Mean-field theory and entanglement in the XY model in a field on an open chain of four sites

Each site has a spin ½ with Pauli matrices X, Y, Z, and a string is a product of these. Is the lowest energy of a product of single-site states also a lower bound on the lowest eigenvalue E₀?
  (a) H = X₁X₂ − X₂X₃ + X₃X₄ − Y₁Y₂ − Y₂Y₃ − Y₃Y₄ − 3Z₁ − 3Z₂ − 3Z₃ − 3Z₄
  (b) H = 4X₁X₂ + 4X₂X₃ + 4X₃X₄ + 4Y₁Y₂ + 4Y₂Y₃ + 4Y₃Y₄ − Z₁ − Z₂ − Z₃ − Z₄

Bounds are rounded outwards (lower ones down, upper ones up). Percentages come from the rounded numbers as printed.

(a) Such a product, with Bloch vectors (xᵢ, yᵢ, zᵢ), has the energy E = x₁x₂ − x₂x₃ + x₃x₄ − y₁y₂ − y₂y₃ − y₃y₄ − 3z₁ − 3z₂ − 3z₃ − 3z₄. Each vector has length at most 1, so with one Lagrange multiplier for each site,
  L = 3(x₁² + y₁² + z₁²) + 3(x₂² + y₂² + z₂²) + 3(x₃² + y₃² + z₃²) + 3(x₄² + y₄² + z₄²) ≤ 12,
and completing the squares gives
  2E + L + 12 = 3(z₁ − 1)² + 3(z₂ − 1)² + 3(z₃ − 1)² + 3(z₄ − 1)² + (1/3)(3x₁ + x₂)² + (1/3)(x₃ + 3x₄)² + (1/3)(3y₁ − y₂)² + (1/3)(−y₃ + 3y₄)² + (1/24)(8x₂ − 3x₃)² + (55/24)x₃² + (1/24)(8y₂ − 3y₃)² + (55/24)y₃².
So every product of single-site states, and every mixture of them, has E ≥ −(12 + 12)/2 = −12.

Now allow entanglement, and take these blocks side by side (unnormalized, with Z = 1 on ↑):
  6|↑↑⟩ − |↓↓⟩ on sites 1 and 2, with ⟨Z₁⟩ = ⟨Z₂⟩ = 35/37, ⟨X₂⟩ = ⟨Y₂⟩ = 0, ⟨X₁X₂⟩ = −12/37, ⟨Y₁Y₂⟩ = 12/37
  6|↑↑⟩ − |↓↓⟩ on sites 3 and 4, with ⟨X₃⟩ = ⟨Y₃⟩ = 0, ⟨Z₃⟩ = ⟨Z₄⟩ = 35/37, ⟨X₃X₄⟩ = −12/37, ⟨Y₃Y₄⟩ = 12/37
A term's mean is the product of its parts' means in the blocks. This gives ⟨H⟩ = −12/37 − 12/37 − 12/37 − 12/37 − 3·(35/37) − 3·(35/37) − 3·(35/37) − 3·(35/37) = −468/37 ≤ −12.6486. That is 5.4% deeper than the bound on products. So mean-field theory gives no lower bound, and every ground state is entangled.

On any set of mutually anticommuting strings P, Σ⟨P⟩² ≤ 1, because the operator Σ⟨P⟩P has the mean Σ⟨P⟩² and squares to that same number. These inequalities can be added with weights. The weighted sets
  1 × {X₁X₂, Z₁}
  1 × {X₂X₃, Y₁Y₂, Z₂}
  1 × {X₃X₄, Y₂Y₃, Z₃}
  1 × {Y₃Y₄, Z₄}
add up to ⟨X₁X₂⟩² + ⟨X₂X₃⟩² + ⟨X₃X₄⟩² + ⟨Y₁Y₂⟩² + ⟨Y₂Y₃⟩² + ⟨Y₃Y₄⟩² + ⟨Z₁⟩² + ⟨Z₂⟩² + ⟨Z₃⟩² + ⟨Z₄⟩² ≤ 4. By Cauchy–Schwarz, with each squared coupling divided by its coefficient in that sum,
  ⟨H⟩² ≤ 4·(1 + 1 + 1 + 1 + 1 + 1 + 9 + 9 + 9 + 9) = 168,
so all states have ⟨H⟩ ≥ −2√42 ≥ −12.9615.

Hence −12.9615 ≤ E₀ ≤ −12.6486, a gap of 2.5% of the trial energy's depth below the spectrum's mean (at 0). Numerically (uncertified) E₀ ≈ −12.6653, so the lower bound has 95% of the slack.

(b) Here E = 4x₁x₂ + 4x₂x₃ + 4x₃x₄ + 4y₁y₂ + 4y₂y₃ + 4y₃y₄ − z₁ − z₂ − z₃ − z₄. With
  L = 5(x₁² + y₁² + z₁²) + 8(x₂² + y₂² + z₂²) + 8(x₃² + y₃² + z₃²) + 5(x₄² + y₄² + z₄²) ≤ 26,
we have
  2E + L + 13/20 = (1/5)(5x₁ + 4x₂)² + (1/5)(4x₃ + 5x₄)² + (1/5)(5y₁ + 4y₂)² + (1/5)(4y₃ + 5y₄)² + (1/5)(5z₁ − 1)² + (1/5)(5z₄ − 1)² + (2/15)(6x₂ + 5x₃)² + (22/15)x₃² + (2/15)(6y₂ + 5y₃)² + (22/15)y₃² + (1/8)(8z₂ − 1)² + (1/8)(8z₃ − 1)².
So every product of single-site states has E ≥ −(26 + 13/20)/2 = −13.325.

Now allow entanglement, and start from the state with X₁X₂ = Y₁Y₂ = X₃X₄ = Y₃Y₄ = −1. With c = cos θ and s = sin θ, U = exp(iθG/2) has U†PU = cP + i·sPG if P anticommutes with G. Apply U in turn for
  G = X₂Z₃Y₄, c₁ = 15/17, s₁ = 8/17
  G = X₁Z₂Y₃, c₂ = 15/17, s₂ = −8/17
Only products of the fixed strings have nonzero means in the starting state, so ⟨X₁X₂⟩ = ⟨X₃X₄⟩ = −c₂ = −15/17, ⟨X₂X₃⟩ = −s₁ = −8/17, ⟨Y₁Y₂⟩ = ⟨Y₃Y₄⟩ = −c₁ = −15/17, ⟨Y₂Y₃⟩ = s₂ = −8/17, ⟨Z₁⟩ = ⟨Z₂⟩ = ⟨Z₃⟩ = ⟨Z₄⟩ = 0. This gives ⟨H⟩ = 4·(−15/17) + 4·(−8/17) + 4·(−15/17) + 4·(−15/17) + 4·(−8/17) + 4·(−15/17) = −304/17 ≤ −17.8823. That is 34% deeper than the bound on products, so the ground state is entangled.

The weighted sets
  2 × {X₁X₂, Z₁}
  5 × {X₂X₃, Y₁Y₂, Z₂}
  3 × {X₁X₂, Y₂Y₃, Z₂}
  5 × {X₃X₄, Y₂Y₃, Z₃}
  3 × {X₂X₃, Y₃Y₄, Z₃}
  2 × {Y₃Y₄, Z₄}
add up to 5⟨X₁X₂⟩² + 8⟨X₂X₃⟩² + 5⟨X₃X₄⟩² + 5⟨Y₁Y₂⟩² + 8⟨Y₂Y₃⟩² + 5⟨Y₃Y₄⟩² + 2⟨Z₁⟩² + 8⟨Z₂⟩² + 8⟨Z₃⟩² + 2⟨Z₄⟩² ≤ 20. By Cauchy–Schwarz,
  ⟨H⟩² ≤ 20·(16/5 + 16/8 + 16/5 + 16/5 + 16/8 + 16/5 + 1/2 + 1/8 + 1/8 + 1/2) = 361,
so all states have ⟨H⟩ ≥ −19.

Hence −19 ≤ E₀ ≤ −17.8823, a gap of 6.3% of the trial energy's depth below the spectrum's mean (at 0). Numerically E₀ ≈ −17.8885, so the lower bound has over 99% of the slack.